The saturation field of the Kondo–Hubbard model on the square lattice

Spin-½ electrons move on an infinite two-dimensional lattice. Each site i also has a localized spin ½, labelled i′. The bond vectors, in the lattice basis, are (1,0), (0,1). Each site has four bonds.

  H = −Σ_bonds t T_ij + Σ_sites [U d_i + J_K S_i·S_i′],

with T_ij = Σ_σ (c†_iσ c_jσ + h.c.), n_i = n_i↑ + n_i↓, d_i = n_i↑ n_i↓ and S_i the spin at i. Here t = 1, U = 12 and J_K = 4. There is n = 1 electron per site. A field adds −ω times the total Sᶻ. What is the least ω = ω_c at which the state with all spins up is a ground state?

Bounds are rounded outwards (lower ones down, upper ones up), and Lanczos's values of Δ up. Percentages come from the printed bounds.

A lower bound on ω_c. The polarized state cannot hop, and is an eigenstate of H with energy 1 per site. If one flipped spin changes H by Δ, a dilute gas of them wins for ω < −Δ. Apply S⁻_i − S⁻_i′, summed over the cells R with phase exp(ik·R) at k = (π, π). Lanczos's recursion from this state has the diagonal elements −4, 10, 50/7, 19630/2681, ≈9.7050 and squared couplings 8, 28, 1532/49, ≈22.280. Numbers marked ≈ are rounded from exact fractions, which the later steps use. Two vectors give Δ = 3 − √(49 + 8) ≤ −4.5498, and further ones −4.6515, −4.6865 and −4.6938.
A larger basis has every configuration, up to translation, that H reaches in a few steps from a flip within one site. With 146 of them, the lowest Δ is about −4.000 at k = (0, 0), −4.148 at (0, π/2), −4.306 at (0, π), −4.150 at (π/3, π/3), −4.497 at (2π/3, 2π/3), −4.495 at (π, π/2) and −4.695 at (π, π). At k = (π, π) the proved bounds are:
steps | configurations | ω_c is at least
1 | 6 | 4.6206
2 | 14 | 4.6884
3 | 26 | 4.6941
4 | 42 | 4.6946
Going on to 314 configurations adds nothing at this precision.
The flip can also fall apart. A hole at k = (π, π) changes H by at most −5.0000, and a distant down electron at k = (0, 0) by at most 7.0000, which together prove nothing.

An upper bound. Spread the terms of one cell of H − ωSᶻ − μ Σ n_i over equivalent places in a cluster operator h. The whole is then a positive sum of symmetric copies of h, so if all spins up is lowest in each, it is an exact ground state. The table has the least ω for which this was proved, with each type of term's total shared equally and with the shares optimized. Sites are named by position, so 10 is the site at (1,0).
row | sites | bonds | equal weights | optimized | excess over 4.6946 | seconds
(a) | 00 01 | 1 | 6.689 | 6.689 | 42% | <0.1
(b) | 00 01 10 | 2 | 6.427 | 5.777 | 23% | 0.1
(c) | 00 01 10 11 | 4 | 5.517 | 5.517 | 18% | 0.6
(d) | 00 01 02 11 | 3 | 6.663 | 5.334 | 14% | 0.6

Row (a), with sites numbered from 1 as listed, has bonds 12. At ω = 6.69 and μ = 1.669, take
  h = −2 T_12 + 4(S_1·S_1′ + S_2·S_2′)/2 + 12(d_1 + d_2)/2 − 1.669(n_1 + n_2)/2 − 6.69(Sᶻ_1 + Sᶻ_2)/2 − 6.69(Sᶻ_1′ + Sᶻ_2′)/2.
All spins up has −7.359. With Sᶻ lower by ½, 1, 3/2, … the lowest levels exceed that by about 0.007, 0.0009, 1.71, 2.11, 5.05, 6.69, 10.04, 13.38. So ω_c ≤ 6.69. The table's 6.689 has a separate certificate, not shown, with less rounded coefficients.

Row (b) has bonds 12 13. At ω = 5.78 and μ = 4.164, take
  h = −2(T_12 + T_13)/2 + 1.788 S_1·S_1′ + 2.212(S_2·S_2′ + S_3·S_3′)/2 + 9.944 d_1 + 2.056(d_2 + d_3)/2 − 4.36 n_1 + 0.196(n_2 + n_3)/2 − 2.727 Sᶻ_1 − 3.053(Sᶻ_2 + Sᶻ_3)/2 − 2.583 Sᶻ_1′ − 3.197(Sᶻ_2′ + Sᶻ_3′)/2.
All spins up has −8.944. The levels exceed that by about 0.009, 0.001, 0.15, 0.40, 1.33, 1.47, 2.95, 4.08, 5.53, 6.71, 9.94, 11.56. So ω_c ≤ 5.78. The table's 5.777 has a separate certificate.

Row (c) has bonds 12 13 24 34. At ω = 5.52 and μ = 2.252, take
  h = −2(T_12 + T_13 + T_24 + T_34)/4 + 4(S_1·S_1′ + S_2·S_2′ + S_3·S_3′ + S_4·S_4′)/4 + 12(d_1 + d_2 + d_3 + d_4)/4 − 2.252(n_1 + n_2 + n_3 + n_4)/4 − 5.52(Sᶻ_1 + Sᶻ_2 + Sᶻ_3 + Sᶻ_4)/4 − 5.52(Sᶻ_1′ + Sᶻ_2′ + Sᶻ_3′ + Sᶻ_4′)/4.
All spins up has −6.772. The levels exceed that by about 0.003, 0.001, 0.35, 0.27, 0.81, 0.72, 1.34, 1.28, 2.72, 3.48, 4.95, 5.79, 7.25, 8.28, 9.66, 11.04. So ω_c ≤ 5.52. The table's 5.517 has a separate certificate.

Row (d) has bonds 12 23 24. At ω = 5.34 and μ = 4.385, take
  h = −2(T_12 + T_23 + T_24)/3 + 2.383(S_1·S_1′ + S_3·S_3′ + S_4·S_4′)/3 + 1.617 S_2·S_2′ + 2.218(d_1 + d_3 + d_4)/3 + 9.782 d_2 + 0.102(n_1 + n_3 + n_4)/3 − 4.487 n_2 − 2.978(Sᶻ_1 + Sᶻ_3 + Sᶻ_4)/3 − 2.362 Sᶻ_2 − 3.183(Sᶻ_1′ + Sᶻ_3′ + Sᶻ_4′)/3 − 2.157 Sᶻ_2′.
All spins up has −8.725. The levels exceed that by about 0.01, 0.002, 0.10, 0.17, 0.32, 0.37, 1.09, 1.11, 2.19, 2.91, 3.98, 4.72, 5.79, 6.53, 9.61, 10.68. So ω_c ≤ 5.34. The table's 5.334 has a separate certificate.

Row (d) is best, and equal weights reach only 5.517. Result: 4.6946 ≤ ω_c ≤ 5.334. So no larger complex can lie more than 0.6394 per flip below the best of the trial states. The upper bound comes from the separate certificate for row (d).